⁵⁶Ni in the f7/2–p3/2 shell model with a contact force, spin 4

⁵⁶Ni is modelled as eight protons and eight neutrons outside an inert ⁴⁰Ca core, in the finite basis of the orbits 0f7/2 and 1p3/2 at ε = 0 and 2.1 MeV. They interact only through the contact force −C b³ δ(r₁ − r₂), for oscillator orbitals of length b, with C = 100 MeV for pairs of isospin 0 and 80 MeV for isospin 1. Bound E, the lowest of the 2,443 levels with spin I = 4.

Bounds are rounded outwards (lower ones down, upper ones up). Gaps come from the printed numbers, and each set of other percentages is rounded to sum to 100%, counting any unlisted rest.

Diagonal elements of the interaction V, in MeV:
f7/2–f7/2, J = 0…7: −3.89, −2.55, −0.93, −1.20, −0.45, −1.14, −0.23, −1.98
f7/2–p3/2, J = 2…5: −0.94, −1.04, −0.09, −1.83 (T = 0) and −1.13, 0, −0.35, 0 (T = 1)
p3/2–p3/2, J = 0…3: −2.88, −2.16, −0.58, −2.16
Between J = 0 pairs in f7/2, p3/2, V ≈ [−3.89, −1.55; −1.55, −2.88].

Average over all determinants of protons (f7/2)⁸, neutrons (f7/2)⁸. Pair counts times means of the unrounded V, isospin 0 then 1, are 36·(−1.621) + 84·(−0.556) for f7/2–f7/2. With Σε = 0, this centroid, taken without regard to spin, is −105.06.

H is the sum over 120 pairs of V + (ε₁ + ε₂)/15, whose lowest eigenvalues, with their (J, T), are at least −4.925 (0, 1), −3.336 (1, 0), −2.475 (3, 0), −2.281 (5, 0) and −1.985 (7, 0). So E ≥ 120·(−4.925) ≥ −591.00. By Yang's bound one pair state holds at most 16·10/(2·24) = 10/3 pairs, so filling the multiplets gives E ≥ 10·(−4.925) + 10·(−3.336) + (70/3)·(−2.475) + (110/3)·(−2.281) + 40·(−1.985) ≥ −303.40.

Minimizing ⟨H⟩ over two-body density matrices that obey necessary conditions gives a lower bound. Coupled to good angular momentum, the matrix has 30 entries, with ⟨I²⟩ = 20 (which fixes the spin only on average). D, Q and G require ⟨O†O⟩ ≥ 0 for O = aa, a†a† and a†a, and T1 and T2 require ⟨O†O + OO†⟩ ≥ 0 for a†a†a† and a†a†a, in blocks labelled by the rank and isospin of O. Where a row's optimum clearly violates a block not yet imposed, one is named.
conditions | blocks, largest size | E ≥ | gap | violated eigenvalue | time
D | 12, 3 | −437.20 | 6727% | G(1, 0): −8.6 | 20 ms
DQ | 24, 3 | −164.17 | 1288% | G(1, 0): −2.6 | 30 ms
DG | 28, 4 | −112.77 | 265% | Q(3, 0): −0.25 | 40 ms
DQG | 40, 4 | −108.71 | 184% | T2(3/2, 1/2): −0.11 | 40 ms
+T1 | 58, 12 | −108.70 | 183% | T2(3/2, 1/2): −0.10 | 0.1 s
+T2 | 79, 34 | −105.85 | 127% | – | 0.3 s
From above, diagonalization (14,505 states, 2 s) gives −99.49. So −105.85 ≤ E ≤ −99.49 MeV, with the lower bound from the +T2 row, whose own certificate isn't printed. Gaps to that upper bound are shares of 5.02 MeV, the depth of V's lowest eigenvalue.

In the trial state, the DQG certificate's squares make up its gap of 9.22 MeV (G 62%, Q 38%). Of its 16 G blocks, these matter most. Listed, from unrounded values, are the lowest eigenvalue at the DQ optimum, the MeV lost if the block is dropped, its squares' value in the trial state, and the main transitions in its leading square.
block | eigenvalue | loss | value | transitions
(0, 1) | −0.62 | 15 | 0.01 | 70% f7/2→f7/2, 30% p3/2→p3/2
(2, 0) | −1.21 | 3.4 | 0.63 | 78% p3/2→f7/2, 18% f7/2→p3/2, 4% f7/2→f7/2
(3, 0) | −2.60 | 2.8 | 0.96 | 77% f7/2→f7/2, 22% p3/2→p3/2
(1, 1) | −0.90 | 0.94 | 1.32 | 58% f7/2→f7/2, 42% p3/2→p3/2
(5, 0) | −1.21 | 0.64 | 0.60 | 78% f7/2→f7/2, 21% p3/2→f7/2
(1, 0) | −2.60 | 0.63 | 0.58 | 92% p3/2→p3/2, 8% f7/2→f7/2
(4, 0) | −1.21 | 0.46 | 0.81 | 86% p3/2→f7/2, 13% f7/2→p3/2
(3, 1) | −0.58 | 0.25 | 0.67 | 43% f7/2→f7/2, 39% p3/2→p3/2, 17% p3/2→f7/2

The orbits' occupations (uncertified), and the number of pairs in the fullest J = 0 isotriplet:
optimum | f7/2 | p3/2 | pairs
DQ | 11.46 | 4.54 | 19.32
DQG | 13.83 | 2.17 | 3.54
+T1 | 13.80 | 2.20 | 3.59
+T2 | 15.03 | 0.97 | 3.04
diagonalization | 14.51 | 1.49 | 2.71

The lowest level of each of these spins, with the same H, has these two lower bounds and upper bound:
I | DQG | +T2 | E ≤
0 | −109.69 | −106.86 | −106.73
2 | −109.40 | −106.92 | −101.10
4 | −108.71 | −105.85 | −99.49
6 | −107.61 | −103.99 | −95.14
8 | −106.06 | −101.37 | −93.98
10 | −103.96 | −97.97 | −91.66
These figures can't order I = 2 against I = 0. Above the I = 0 level, I = 4 lies at 0.88 to 7.37, I = 6 lies at 2.74 to 11.72 and I = 8 lies at 5.36 to 12.88 MeV, and I = 10 lies above it too. A mixture of the I = 0 and 10 trial states has the same ⟨I²⟩ as I = 4 and an energy of at most −103.99, so no further positivity condition could lift that spin's bound above that energy.